Barta bounds for the 3dδ level of BLi⁷⁺ at R = 2.5

An electron in ℝ³ has H = −½Δ − 5/r_A − 3/r_B in atomic units, with A and B fixed 2.5 apart. With ξ = (r_A+r_B)/2.5 and η = (r_B−r_A)/2.5, 3dδ is ρ²e^(2iφ)f(ξ)g(η), in cylindrical ρ and φ, where f has no node and g has no node. We enclose its energy E without any integral.

Bounds are rounded outwards (lower ones down, upper ones up). Gaps come from the printed bounds.

The atomic ψ = ρ²e^(2iφ)exp(−(5/3)r_A) has Hψ/ψ = −25/18 − 3/r_B, which has no floor. With both cusps, ρ²e^(2iφ)exp(−(5/3)r_A − r_B) has Hψ/ψ = −17/9 − (5/3)cos θ, where AB subtends θ at the electron, so −32/9 ≤ E ≤ −2/9.

For E = −(8/25)p², 2r_Ar_B(H−E) acts on fg as the sum of
X = −(ξ²−1)∂² − 6ξ∂ + p²(ξ²−1) − 20ξ and Y = −(1−η²)∂² + 6η∂ + p²(1−η²) − 5η.
X's lowest eigenvalue α and Y's lowest β grow with p and cancel at 3dδ, so α + β ≥ 0 at some p proves E ≥ −(8/25)p². By Barta's inequality they lie within the ranges of Xf/f and Yg/g for positive trial functions.

From below, take p = 2.8, t = (ξ−1)/(ξ+1) in [0,1), and f = (ξ+1)^(0.58) e^(−2.8ξ)h(t). Then Xf/f has the term (5.6×3.58 − 20)ξ ≥ 0.048, and the rest is −4.988 − 1.4964t − [t(1−t)²h″ + (3 − 12.04t − 2.16t²)h′]/h. Put h = exp(∫v dt) with v = 0.11. That makes the rest
−5.318 − 0.1841t + 0.2618t² − 0.0121t³,
whose turning and end values are −5.3180 at t = 0, −5.3509 at 0.36 and −5.2524 at 1. Adding the ξ term's 0.048, α ≥ −5.303.
Put g = exp(∫v dη) with v = 0.97 + 1.04η. Then Yg/g = 7.84 − 5η − 7.84η² − (1−η²)(1.9809 + 2.0176η + 1.0816η²) + 6η(0.97 + 1.04η)
= 5.8591 − 1.1976η − 0.7007η² + 2.0176η³ + 1.0816η⁴,
whose turning and end values are 5.4200 at η = −1, 6.1249 at −0.39, 5.4034 at 0.48 and 7.0600 at 1. So β ≥ 5.403, α + β ≥ 0.1, and E ≥ −(8/25)(2.8)² ≥ −2.509. Here and below, coefficients are shown rounded, but each step and value uses the exact ones.

From above, take p = 2.75, and f = (ξ+1)^(0.63) e^(−2.75ξ)h(t). Then Xf/f has the term (5.5×3.63 − 20)ξ ≤ −0.035, and the rest is −5.355 − 1.6569t − [t(1−t)²h″ + (3 − 11.74t − 2.26t²)h′]/h. Put h = exp(∫v dt) with v = 0.12. That makes the rest
−5.715 − 0.2625t + 0.3t² − 0.0144t³,
whose turning and end values are −5.7150 at t = 0, −5.7737 at 0.45 and −5.6919 at 1. Adding the ξ term's −0.035, α ≤ −5.726.
Put g = exp(∫v dη) with v = 1.21 + 0.56η. Then Yg/g = 7.5625 − 5η − 7.5625η² − (1−η²)(2.0241 + 1.3552η + 0.3136η²) + 6η(1.21 + 0.56η)
= 5.5384 + 0.9048η − 2.492η² + 1.3552η³ + 0.3136η⁴,
whose turning and end values are 1.1000 at η = −1, 5.6321 at 0.23, 5.4862 at 0.76 and 5.6200 at 1. So β ≤ 5.633, α + β ≤ −0.093, and E ≤ −(8/25)(2.75)² ≤ −2.420.

At p = 2.8, α's floor −5.303 becomes −6.44 without the coefficient 0.11. At p = 2.8, β's floor 5.403 becomes 1.24 without the coefficient 0.97 and −0.82 without the coefficient 1.04. Without (ξ+1)^(0.58), Xf/f would fall like −3.2ξ and give no bound.

Tuning p and the polynomials in the two exponents, of the listed degrees in t and η, gives these bounds on E. It starts from a fit to the finite-difference results below. The slack is how far the floors lie under α and β at the true p.
degrees | lower | upper | gap/(−E) | slack under α, β | time
0, 0 | −4.97 | −2.08 | 117% | 1, 11 | 2 ms
0, 1 | −3.56 | −2.34 | 50% | 1, 6 | 20 ms
1, 2 | −2.493 | −2.435 | 2.4% | 0.003, 0.3 | 70 ms
1, 3 | −2.4621 | −2.4536 | 0.35% | 0.003, 0.01 | 60 ms
2, 4 | −2.4610 | −2.4589 | 0.085% | 0.0003, 0.006 | 60 ms
3, 6 | −2.460279 | −2.460236 | 0.0017% | 1×10⁻⁶, 0.0003 | 70 ms
4, 8 | −2.4602502 | −2.4602467 | 0.00014% | <10⁻⁶, 1×10⁻⁵ | 90 ms

Finite differences, uncertified, give E ≈ −2.46025 and α = −β ≈ −5.564. At degree 2, the best Yg/g touches its floor at −1.00 (weight 0.08) and 0.47 (weight 0.92), the weights being the Lagrange multipliers of the search for the highest floor. As a distribution these have ⟨η⟩ = 0.35 and ⟨η²⟩ = 0.28, against the true 0.32 and 0.23.